The Neumann gap of a polyomino of 22 squares

· · · · A · · · ·
· · · · B · · · ·
· · · C D E · · ·
F · · G H I J · ·
K L M N O · P Q R
· · S · T · · U ·
· · · · V · · · ·

With ∂ψ/∂n = 0 on the boundary of these 22 unit squares, the continuum −∇² has λ₁ = 0. Bound λ₂. Where is its eigenfunction steepest?

Bounds are rounded outwards (lower ones down, upper ones up). Widths come from the printed bounds.

Let m be the mean of ψ on a square. Over adjacent pairs, Σ(m − m′)² ≤ ∫|∇ψ|², and the variance within the squares is at most ∫|∇ψ|²/π². Adding the variances between and within them gives 1/λ₂ ≤ 1/a + 1/π², where a is the gap of the squares' graph Laplacian.

Dropping CG, EI and NO leaves a tree. Join every pair of squares by its path. By Cauchy–Schwarz, 22/a is at most the largest total length of the paths through one link.

link | smaller side | sizes | each side's summed distances to it | total length
GH | FGKLMNS | 7, 15 | 18, 36 | 7×15 + 15×18 + 7×36 = 627
GN | FKLMNS | 6, 16 | 12, 51 | 6×16 + 16×12 + 6×51 = 594
HI | IJPQRU | 6, 16 | 14, 41 | 6×16 + 16×14 + 6×41 = 566
MN | FKLMS | 5, 17 | 7, 67 | 5×17 + 17×7 + 5×67 = 539
IJ | JPQRU | 5, 17 | 9, 57 | 5×17 + 17×9 + 5×57 = 523
JP | PQRU | 4, 18 | 5, 74 | 4×18 + 18×5 + 4×74 = 458
DH | ABCDE | 5, 17 | 5, 51 | 5×17 + 17×5 + 5×51 = 425
PQ | QRU | 3, 19 | 2, 92 | 3×19 + 19×2 + 3×92 = 371
LM | FKL | 3, 19 | 3, 85 | 3×19 + 19×3 + 3×85 = 369
HO | OTV | 3, 19 | 3, 55 | 3×19 + 19×3 + 3×55 = 279
KL | FK | 2, 20 | 1, 104 | 2×20 + 20×1 + 2×104 = 268
OT | TV | 2, 20 | 1, 74 | 2×20 + 20×1 + 2×74 = 208
BD | AB | 2, 20 | 1, 70 | 2×20 + 20×1 + 2×70 = 200
FK | F | 1, 21 | 0, 124 | 21 + 124 = 145
QR | R | 1, 21 | 0, 112 | 21 + 112 = 133
QU | U | 1, 21 | 0, 112 | 21 + 112 = 133
TV | V | 1, 21 | 0, 94 | 21 + 94 = 115
AB | A | 1, 21 | 0, 90 | 21 + 90 = 111
MS | S | 1, 21 | 0, 90 | 21 + 90 = 111
CD | C | 1, 21 | 0, 72 | 21 + 72 = 93
DE | E | 1, 21 | 0, 72 | 21 + 72 = 93

So a ≥ 2/57 and λ₂ ≥ 0.0349. The full Laplacian has the diagonal (1, 2, 2, 4, 2, 1, 3, 4, 3, 2, 2, 2, 3, 3, 3, 2, 3, 1, 1, 2, 1, 1). With 0.0696 taken off it, the pivots are 0.930, 0.856, 1.93, 2.24, 1.48, 0.930, 2.26, 2.60, 1.50, 1.27, 0.856, 0.762, 1.62, 1.60, 0.985, 0.903, 1.82, 0.382, −0.541, 2.12, 0.022, 0.011. Only S's is negative, so a > 0.0696 and λ₂ ≥ 0.0691. From above, try a bilinear ψ with these corner values:

  ·   ·   ·   ·  −3  −3   ·   ·   ·   ·
  ·   ·   ·   ·  −3  −3   ·   ·   ·   ·
  ·   ·   ·   0  −2  −4  −5   ·   ·   ·
 24  24   ·   1   0  −4  −8 −12   ·   ·
 23  22  16   7   3  −1 −12 −16 −21 −22
 23  21  15  11   4   3 −16 −19 −21 −22
  ·   ·  13  14   5   5   · −21 −21   ·
  ·   ·   ·   ·   5   5   ·   ·   ·   ·

Summed from A to V, ∫|∇ψ|² = (0 + 10 + 28 + 64 + 60 + 16 + 168 + 150 + 388 + 192 + 16 + 222 + 292 + 228 + 84 + 148 + 96 + 6 + 40 + 16 + 16 + 0)/6 = 1120/3, ∫ψ² = (324 + 328 + 16 + 256 + 1020 + 19468 + 354 + 84 + 1588 + 5280 + 17830 + 12432 + 5542 + 1518 + 222 + 9004 + 13386 + 16644 + 6334 + 658 + 15136 + 900)/36 = 32081/9 and ∫ψ = 1/4. Without its mean, ψ gives λ₂ ≤ 0.105. On triangles of diameter h, Crouzeix–Raviart elements with Liu's correction, and conforming linear ones, give these lower and upper bounds:

h | edges | lower | upper | width/upper | time
1 | 152 | 0.079 | 0.107 | 26% | 10 ms
1/2 | 568 | 0.0865 | 0.0974 | 11% | 20 ms
1/4 | 2192 | 0.0895 | 0.0939 | 4.7% | 50 ms
1/8 | 8608 | 0.0907 | 0.0925 | 1.9% | 0.4 s (also bounding λ₃ to λ₆)

As the last mesh also gives λ₃ ≥ 0.172, the level is simple. An accurate trial state spends these percentages of its kinetic energy in each square, uncertified:

 ·  ·  ·  · <1  ·  ·  ·  ·
 ·  ·  ·  · <1  ·  ·  ·  ·
 ·  ·  ·  1  2  3  ·  ·  ·
 1  ·  ·  6  7 16 11  ·  ·
 2  7 12 11  5  ·  9  5 <1
 ·  ·  1  · <1  ·  ·  1  ·
 ·  ·  ·  · <1  ·  ·  ·  ·

I, J and M take 39% of it, on 14% of the area.